A particle in a wavy disc with the harmonics 2, 5 and 6

A hard wall follows (1.5ρ cos t, ρ sin t), with ρ = 1 − 0.1 cos 2t + 0.05 cos 5t − 0.05 cos 6t. Bound the lowest eigenvalue λ of the continuum −∇² inside.

Bounds, including those on the sums u and v, are rounded outwards (lower ones down, upper ones up). Percentages come from the printed bounds.

The area is 1.51125π, so Faber–Krahn gives λ ≥ 3.826. In polar coordinates, these two sums solve −∇²ψ = k²ψ exactly, for k = 1.97 and 2.04:

u = J₀(1.97r) + 0.01 J₁(1.97r) cos θ + 0.29 J₂(1.97r) cos 2θ − 0.21 J₃(1.97r) cos 3θ + 0.59 J₄(1.97r) cos 4θ + 2.7 J₅(1.97r) cos 5θ − 13 J₆(1.97r) cos 6θ + 35 J₇(1.97r) cos 7θ − 190 J₈(1.97r) cos 8θ
v = J₀(2.04r) + 0.09 J₁(2.04r) cos θ + 0.22 J₂(2.04r) cos 2θ − 0.1 J₃(2.04r) cos 3θ + 0.48 J₄(2.04r) cos 4θ + 2.1 J₅(2.04r) cos 5θ − 8.6 J₆(2.04r) cos 6θ + 11 J₇(2.04r) cos 7θ − 110 J₈(2.04r) cos 8θ

Along the part of the wall that symmetry doesn't repeat, with each term rounded to four decimals and left out if that gives zero:

t | r, θ | u on the wall | v on the wall
0° | 1.350, 0.0° | −0.1243 + 0.0045 + 0.1350 − 0.0518 + 0.0534 + 0.0692 − 0.0772 + 0.0408 − 0.0378 = 0.0118 | −0.1658 + 0.0382 + 0.1043 − 0.0264 + 0.0486 + 0.0627 − 0.0618 + 0.0161 − 0.0285 = −0.0126
15° | 1.363, 10.1° | −0.1362 + 0.0044 + 0.1274 − 0.0455 + 0.0419 + 0.0458 − 0.0398 + 0.0142 − 0.0064 = 0.0058 | −0.1773 + 0.0368 + 0.0983 − 0.0232 + 0.0381 + 0.0415 − 0.0318 + 0.0056 − 0.0048 = −0.0168
30° | 1.332, 21.1° | −0.1077 + 0.0043 + 0.0993 − 0.0227 + 0.0052 − 0.0172 + 0.0424 − 0.0314 + 0.0334 = 0.0056 | −0.1497 + 0.0367 + 0.0769 − 0.0116 + 0.0047 − 0.0155 + 0.0340 − 0.0124 + 0.0252 = −0.0117
45° | 1.230, 33.7° | −0.0091 + 0.0043 + 0.0485 + 0.0082 − 0.0276 − 0.0448 + 0.0427 − 0.0124 + 0.0002 = 0.0100 | −0.0526 + 0.0371 + 0.0378 + 0.0042 − 0.0252 − 0.0407 + 0.0343 − 0.0049 + 0.0001 = −0.0099
60° | 1.174, 49.1° | 0.0484 + 0.0035 − 0.0172 + 0.0322 − 0.0321 − 0.0154 − 0.0149 + 0.0156 − 0.0109 = 0.0092 | 0.0048 + 0.0307 − 0.0135 + 0.0166 − 0.0294 − 0.0140 − 0.0119 + 0.0062 − 0.0083 = −0.0188
75° | 1.181, 68.1° | 0.0408 + 0.0020 − 0.0877 + 0.0354 + 0.0014 + 0.0360 − 0.0244 − 0.0076 + 0.0136 = 0.0095 | −0.0028 + 0.0174 − 0.0687 + 0.0182 + 0.0013 + 0.0328 − 0.0196 − 0.0030 + 0.0103 = −0.0141
90° | 1.150, 90.0° | 0.0743 − 0.1182 + 0.0311 + 0.0317 − 0.0111 = 0.0078 | 0.0309 − 0.0928 + 0.0286 + 0.0255 − 0.0084 = −0.0162
105° | 1.081, 111.9° | 0.1500 − 0.0021 − 0.0797 − 0.0287 + 0.0011 − 0.0240 − 0.0148 + 0.0042 + 0.0068 = 0.0128 | 0.1076 − 0.0186 − 0.0629 − 0.0149 + 0.0010 − 0.0219 − 0.0119 + 0.0017 + 0.0052 = −0.0147
120° | 1.117, 130.9° | 0.1101 − 0.0036 − 0.0164 − 0.0287 − 0.0270 + 0.0122 − 0.0112 − 0.0112 − 0.0074 = 0.0168 | 0.0671 − 0.0320 − 0.0129 − 0.0148 − 0.0248 + 0.0112 − 0.0090 − 0.0044 − 0.0056 = −0.0252
135° | 1.320, 146.3° | −0.0968 − 0.0039 + 0.0512 − 0.0095 − 0.0349 + 0.0614 + 0.0632 + 0.0198 + 0.0003 = 0.0508 | −0.1391 − 0.0332 + 0.0397 − 0.0049 − 0.0318 + 0.0557 + 0.0506 + 0.0078 + 0.0002 = −0.0550
150° | 1.452, 158.9° | −0.2093 − 0.0036 + 0.1036 + 0.0269 + 0.0068 + 0.0250 + 0.0680 + 0.0553 + 0.0643 = 0.1370 | −0.2471 − 0.0296 + 0.0792 + 0.0137 + 0.0062 + 0.0226 + 0.0543 + 0.0218 + 0.0484 = −0.0305
165° | 1.325, 169.9° | −0.1019 − 0.0046 + 0.1252 + 0.0430 + 0.0382 − 0.0405 − 0.0341 − 0.0118 − 0.0051 = 0.0084 | −0.1441 − 0.0390 + 0.0970 + 0.0220 + 0.0348 − 0.0367 − 0.0273 − 0.0047 − 0.0039 = −0.1019
180° | 1.200, 180.0° | 0.0214 − 0.0053 + 0.1233 + 0.0402 + 0.0360 − 0.0410 − 0.0402 − 0.0188 − 0.0154 = 0.1002 | −0.0222 − 0.0459 + 0.0965 + 0.0207 + 0.0330 − 0.0373 − 0.0323 − 0.0074 − 0.0116 = −0.0065

A fine grid with a bound on the second derivative proves u ≥ 0.0038 and v ≤ −0.0064 on the whole wall. As v(0) = 1, a nodal domain of v lies inside, so λ ≤ 2.04² = 4.1616. If u were negative somewhere inside, that nodal domain would have the level 1.97², and so by Faber–Krahn an area of at least 1.490π. For r ≤ 0.2, |Jₘ(x)| ≤ (x/2)ᵐ/m! gives u ≥ J₀(0.394) − 0.008 > 0. The remaining area 1.47125π is too small. So u is positive, and by Barta λ ≥ 1.97² = 3.8809. Linear programs for the coefficients, which must leave a margin for the gaps in the grid, give:

highest order | lower | upper | gap/upper | time
0 | 2.74 | 5.03 | 46% | 0.2 s
1 | 2.90 | 4.66 | 38% | 0.4 s
2 | 3.45 | 4.45 | 22% | 0.4 s
4 | 3.58 | 4.32 | 17% | 0.5 s
7 | 3.87 | 4.13 | 6.3% | 0.7 s
11 | 3.93 | 4.08 | 3.7% | 1.2 s
17 | 3.973 | 4.042 | 1.7% | 1.7 s

The best lower bound, 3.973, beats Faber–Krahn by 3.8%.